LiH³⁺ at a bond length of 1 in a magnetic field of 6: finding a lower bound with a short, complete proof

An electron moves around two fixed nuclei on the z axis: A, of charge 3, at z = −0.5, and B, of charge 1, at z = 0.5. Its distances are a from A, b from B and ρ from the axis. A magnetic field of strength 6 is parallel to z. In the symmetric gauge, and with spin left out, it adds 6²/8 times the squared distance from the axis. E is the lowest level with angular momentum 0 about the z axis. In atomic units, without the constant Coulomb energy between A and B,
  H = −∇²/2 + V, with V = −3/a − 1/b + 9ρ²/2.
A large variational calculation gives a computed E, which guides the searches but is not used in the proofs. The task is to prove a lower bound without a basis set, and to find an upper bound.

Use the prolate spheroidal coordinates λ = a + b and μ = a − b, and let p = λ² − μ², so that λ ≥ 1, −1 ≤ μ ≤ 1 and V = 9(1 − μ²)(λ² − 1)/8 − 8λ/p + 4μ/p. The lowest state is unique and has no nodes, so it is a function of λ and μ. With Δ = ∇²,
  |∇λ|² = 4(λ² − 1)/p, |∇μ|² = 4(1 − μ²)/p, ∇λ·∇μ = 0, Δλ = 8λ/p, Δμ = −8μ/p.

The local energy of φ = exp(−S) is
  W = Hφ/φ = V + ΔS/2 − |∇S|²/2.
For any state ψ of this form, integration by parts gives ⟨ψ|H − W|ψ⟩ = ∫|∇ψ − ψ∇φ/φ|²/2 ≥ 0, so E ≥ inf W (Barta's inequality). Here S must be finite inside the region. It may have cusps, but no kink across a surface, which would add a delta function to W. To be checked by hand, the proof must be short, so allow at most 30 terms in the numerator of W minus a constant, as one fraction in λ and μ. Limits are for ε → 0⁺. Proved bounds are rounded outwards, the window comes from the printed bounds, and its percentage is rounded up.

A beam search adds simple terms to S one at a time, within that limit, with constants sized from the variational calculation. At each step it keeps up to three forms of S, judged by their gap to the computed E and the length of the numerator, and in all it tries about 250. The steps below retrace the start of the winning form, and show in hindsight that all but the last fall short of the final bound. Each new term is compared with others that are picked afterwards, from those that do clearly worse, or from the best few of those that are too long for the search.

Start with S = αλ + βμ, for which
  W = −2α²(λ² − 1)/p − 2β²(1 − μ²)/p + 9(1 − μ²)(λ² − 1)/8 + 4(α − 2)λ/p + 4(1 − β)μ/p.
A search over simple configurations finds a few that bound inf W from above.
  At λ = 1, μ = ε − 1 (at A), εW tends to C₁ = 2α + 2β − 6, which must not be negative.
  At λ = 1.5, μ = 1 (on the axis, 0.25 from B), W is W₁ = −2α² + 24α/5 − 16β/5 − 32/5.
So inf W ≤ W₁ + 8C₁/5 = −2α² + 8α − 16 = −8 − 2(α − 2)². Whatever the coefficients, that is at most −8.

Some candidates for a term γf, with all the coefficients optimized (computed):
  f | terms in the numerator | best γ | inf W
  μ²/λ² | 17 | −0.43 | −7.0
  μ²/(3 + λ) | 34 | −1.0 | −5.8
  1/λ² | 14 | no gain (meaning under about 1% of what is left to gain)
  μ²/λ | 17 | −0.32 | −6.1
  λ²(1 − μ²) | 15 | 0.15 | −5.6
Another candidate within the limit, 1/(3 − μ), does better at this step. But the winning form has f = λ²(1 − μ²), for which Δf = −8(1 − 2λ² − μ²)/p, so that S = αλ + βμ + γλ²(1 − μ²).
The winning form has three more terms, (1 − μ²)(λ² − 1)/(1 + λ), λμ³ and λμ, which raise inf W to about −4.88 (computed). But no short proof is found beyond this step, so stop here.
This step's optimum has α ≈ 1.70, β ≈ 1.00 and γ ≈ 0.151. To leave room to round the coefficients, aim for E ≥ −5.7. No short proof of that is found, so settle for E ≥ −6. The best bound proved along the way is E ≥ −4.9, with S = 13λ/8 + 11μ/10 + 9λ²(1 − μ²)/40 − 11(1 − μ²)(λ² − 1)/(40(1 + λ)) − 3λμ³/40 + λμ/8, but its proof is not short enough to check by hand.

Round the coefficients to fractions one at a time, optimizing the rest again. Repeat with larger denominators, and keep the shortest proof found. With S = 5λ/3 + μ + λ²(1 − μ²)/6,
  ∂S/∂λ = 5/3 + λ(1 − μ²)/3
  ∂S/∂μ = 1 − λ²μ/3
  ΔS = −4(1 − 10λ + 6μ − 2λ² − μ²)/(3p)
Multiply W + 6 by D = 72(λ² − μ²), which is positive, one part at a time:
  D(V + 6) = −576λ + 288μ + 351λ² − 351μ² + 81λ⁴ − 81μ⁴ − 81λ⁴μ² + 81λ²μ⁴
  DΔS/2 = −48 + 480λ − 288μ + 96λ² + 48μ²
  D|∇S|²/2 = 16(5 + λ − λμ²)²(λ² − 1) + 16(1 − μ²)(3 − λ²μ)²
    = −256 − 160λ + 384λ² − 144μ² + 160λ³ − 96λ²μ + 160λμ² + 16λ⁴ + 32λ²μ² − 160λ³μ² + 96λ²μ³ − 16λ⁴μ² − 16λ²μ⁴
  N = D(W + 6) = 208 + 64λ + 63λ² − 159μ² − 160λ³ + 96λ²μ − 160λμ² + 65λ⁴ − 32λ²μ² − 81μ⁴ + 160λ³μ² − 96λ²μ³ − 65λ⁴μ² + 97λ²μ⁴
Put λ = 1 + w and μ = 1 − 2v, with 0 ≤ v ≤ 1 and w ≥ 0. Then
  N = 1280v + 160w − 1792v² − 768vw + 128w² + 256v³ + 2336v²w − 624vw² + 256v⁴ − 4672v³w + 1408v²w² + 400vw³ + 3104v⁴w − 2336v³w² − 400v²w³ + 260vw⁴ + 1552v⁴w² − 260v²w⁴
    = w(30 + 57v + 24w + 300v² + 7vw + 180v²w)(4 − 5v)²/3 + 25v(1 − v)(3 + 2w)(3 − 4w)²/2 + 57v(1 − v)(2 − 3w²)²/2 + v(1 − v)²(4850 + 1657v + 12w + 3450vw + 3w² + 21w⁴ + 14vw⁴ + 7v²w⁴)/6 + v(1 − v³)(121 + 7vw⁴)/6 + vw + vw²/6 + v³w + v²w²/3 + 29v⁴w + 31v³w²/6 + 52v⁴w²
In the final forms, every term is a product of squares and of factors that are nonnegative in the allowed ranges, so W ≥ −6 everywhere, and E ≥ −6.

For an upper bound, try ψ = P exp(−S), with S = αλ and P a polynomial. With the parameters optimized (computed), a constant polynomial gives −3.08. Add up to three more terms, one at a time, for as long as each closes at least 5% of the gap to the computed E and leaves the working short.
For the first of them, 11 candidates are tried. The best, and a few of those that do clearly worse, would give:
  μ: −4.13
  λ: −3.12
  (1 − μ²)(λ² − 1): −3.20
  λμ: −4.06
  λ²: −3.12
Keep μ.
The other 10 are tried for the next term, and are listed in the same way:
  (1 − μ²)(λ² − 1): −4.25
  λ²: −4.15
  λ²μ²: −4.53
  λμ²: −4.62
  λ: −4.14
Keep λμ².
The other nine are tried for the next term, and are listed in the same way:
  λ²μ²: −4.64
  λ³: −4.65
  λ²: −4.65
  μ³: −4.68
Keep μ³.

Take S = 2λ and P = 3 − 4μ + 3λμ² − 2μ³. By the variational principle E ≤ ⟨WP² + |∇P|²/2⟩/⟨P²⟩, where ⟨X⟩ is the mean of X with weight exp(−2S). Here
  W = V + ΔS/2 − |∇S|²/2 = 8/p − 9/8 + 4μ/p − 8λ²/p + 9λ²/8 + 9μ²/8 − 9λ²μ²/8
  P² = 9 − 24μ + 16μ² + 18λμ² − 12μ³ − 24λμ³ + 16μ⁴ + 9λ²μ⁴ − 12λμ⁵ + 4μ⁶
  |∇P|²/2 = 2(16 − 48λμ + 32μ² + 36λ²μ² − 24λμ³ − 21μ⁴ − 27λ²μ⁴ + 72λμ⁵ − 36μ⁶)/p
The volume element is proportional to λ² − μ², with μ from −1 to 1 and λ from 1 to ∞. Every integrand is then a polynomial times exp(−kλ), and the integrals Aₙ of λⁿ exp(−kλ) obey Aₙ = A₀ + nAₙ₋₁/k.
With the exact means, ⟨P²⟩ ≈ 25.55 and ⟨WP² + |∇P|²/2⟩ ≈ −119.6, which proves E ≤ −4.68.

Together, −6 ≤ E ≤ −4.68, a window of 1.32. The continuum starts at 3, so the state is bound, and the window is at most 18% of its binding energy.